Weighted Anderson clusters for the spin-(3/2, 1) Heisenberg comb

Each cell n ∈ ℤ has spins aₙ and bₙ of lengths 3/2 and 1 (ħ = 1), and

H = Σₙ [aₙ·aₙ₊₁ + 0.5 aₙ·bₙ].

Bound the ground-state energy per cell, e, by sharing each coupling among its copies in a finite cluster, equally and then optimally.

Gaps and percentage ranges come from the printed, rounded bounds, and the ranges are rounded outwards (lower ends down, upper ends up). A tiny safety margin can put a bound just below a level that is a round number.

If the translates of K add up to H, then e is at least K's lowest level. All bounds are verified and rounded outwards. On the consecutive sites a₁, b₁, a₂, equal shares give

K = a₁·a₂ + (1/2) a₁·b₁.

For total spin 1, with a₁ + b₁ of length ½, 3/2 or 5/2, the matrix is [[−10/3, −5√2/6, 0], [−5√2/6, −151/60, −3√6/10], [0, −3√6/10, −12/5]]. The sectors of K begin at −3.25 for total spin 0 (1 multiplet), −4.277 for 1 (3), −2.762 for 2 (3), (7 − √97)/8 ≈ −0.356 for 3 (2) and 3 for 4 (1). The lowest is a root of 4λ³ + 33λ² + 82λ + 60. So e ≥ −4.277.

On the consecutive sites a₁, b₁, a₂, b₂, a₃ (written a₁…a₃), equal shares give

K = (1/2) (a₁·a₂ + a₂·a₃) + (1/4) (a₁·b₁ + a₂·b₂).

The lowest sectors of K begin at −3.421 for total spin ½ (15 multiplets), −3.8241 for 3/2 (24), −3.534 for 5/2 (24) and −3.023 for 7/2 (18). So e ≥ −3.825.

The lowest multiplet has ⟨a₁·a₂⟩ = −2.78 and ⟨a₂·a₃⟩ = −2.99; ⟨a₁·b₁⟩ = −2.17 and ⟨a₂·b₂⟩ = −1.57. To first order, moving part of a positive coupling to a copy with a higher mean raises the level. Optimizing and rounding gives

K = 0.5 a₁·a₂ + 0.5 a₂·a₃ + 0.5 a₂·b₂.

The lowest sectors of K begin at −3.000 for total spin ½, −3.75000 for 3/2, −3.75 for 5/2 and −3.75 for 7/2. So e ≥ −3.75001. These shares leave b₁ out altogether. This cluster's −3.75 in the table below was confirmed in exact arithmetic.

Matrix-product states of bond dimension χ give e ≤ −3.474 (χ = 2), −3.546 (χ = 4), −3.566 (χ = 8), −3.572 (χ = 16) and −3.574 (χ = 32 to 48). For 7 of the 11 clusters tried, picked by their results, the table has the lower bound with equal shares, that level's total spin, and the bound with optimized shares. A gap is the distance to −3.574 as a fraction of |e| ≈ 3.574.

cluster | spins | states | equal shares | total spin | gap | optimized | gap | time
a₁b₁a₂ | 3 | 48 | −4.277 | 1 | 20% | −4.277 | 20% | 0.01 s
a₁…b₂ | 4 | 144 | −4.277 | 0 | 20% | −4.277 | 20% | 0.02 s
a₁…a₃ | 5 | 576 | −3.825 | 3/2 | 7.0% | −3.75 | 4.9% | 0.07 s
b₁…a₄ | 6 | 1728 | −3.825 | degenerate | 7.0% | −3.75001 | 4.9% | 0.2 s
b₁…b₄ | 7 | 5184 | −3.847 | degenerate | 7.6% | −3.75001 | 4.9% | 0.4 s
a₁…a₄ | 7 | 6912 | −3.772 | 1 | 5.5% | −3.716 | 4.0% | 0.3 s
a₁…b₄ | 8 | 20736 | −3.779 | 0 | 5.7% | −3.714 | 3.9% | 1 s

So −3.714 ≤ e ≤ −3.574. The lower bound comes from the row a₁…b₄, whose shares are listed below. Optimized, a₁…a₃ already beats the −3.772 of seven spins with equal shares. On a₁…a₃ optimizing gains 0.075. With the rest kept equal, reweighting aₙ·aₙ₊₁ alone recovers 9% of the unrounded gain; aₙ·bₙ alone, over 99.9% (separate gains need not add up).

On a₁…b₄, the rounded shares below, listed from left to right, prove e ≥ −3.714. At the optimum, some state of the lowest level gives all copies of a term one mean. The means are uncertified.

term | copies' means at equal shares | new shares | common mean at the optimum | trial state
aₙ·aₙ₊₁ | −2.97, −2.59, −2.97 | 0.26, 0.48, 0.26 | −2.802 | −2.667
aₙ·bₙ | −2.04, −1.69, −1.69, −2.04 | 0.03, 0.22, 0.22, 0.03 | −1.822 | −1.815

The classical energy is −3, so fluctuations deepen it by 19.1 to 23.8%. Linear spin-wave theory gives −3.5548, above [−3.714, −3.574].

With coupling J on aₙ·bₙ, the cluster a₁…a₃ has these rounded best shares. The upper bounds use χ ≤ 16.

J | equal-share bound | shares of aₙ·aₙ₊₁ | aₙ·bₙ | e ≥ | e ≤
0.25 | −3.381 | 0.5, 0.5 | 0, 0.25 | −3.317 | −3.147
0.75 | −4.311 | 0.5, 0.5 | 0, 0.75 | −4.243 | −4.046
1 | −4.827 | 0.5, 0.5 | 0.1, 0.9 | −4.756 | −4.553
1.5 | −5.916 | 0.5, 0.5 | 0.25, 1.25 | −5.848 | −5.632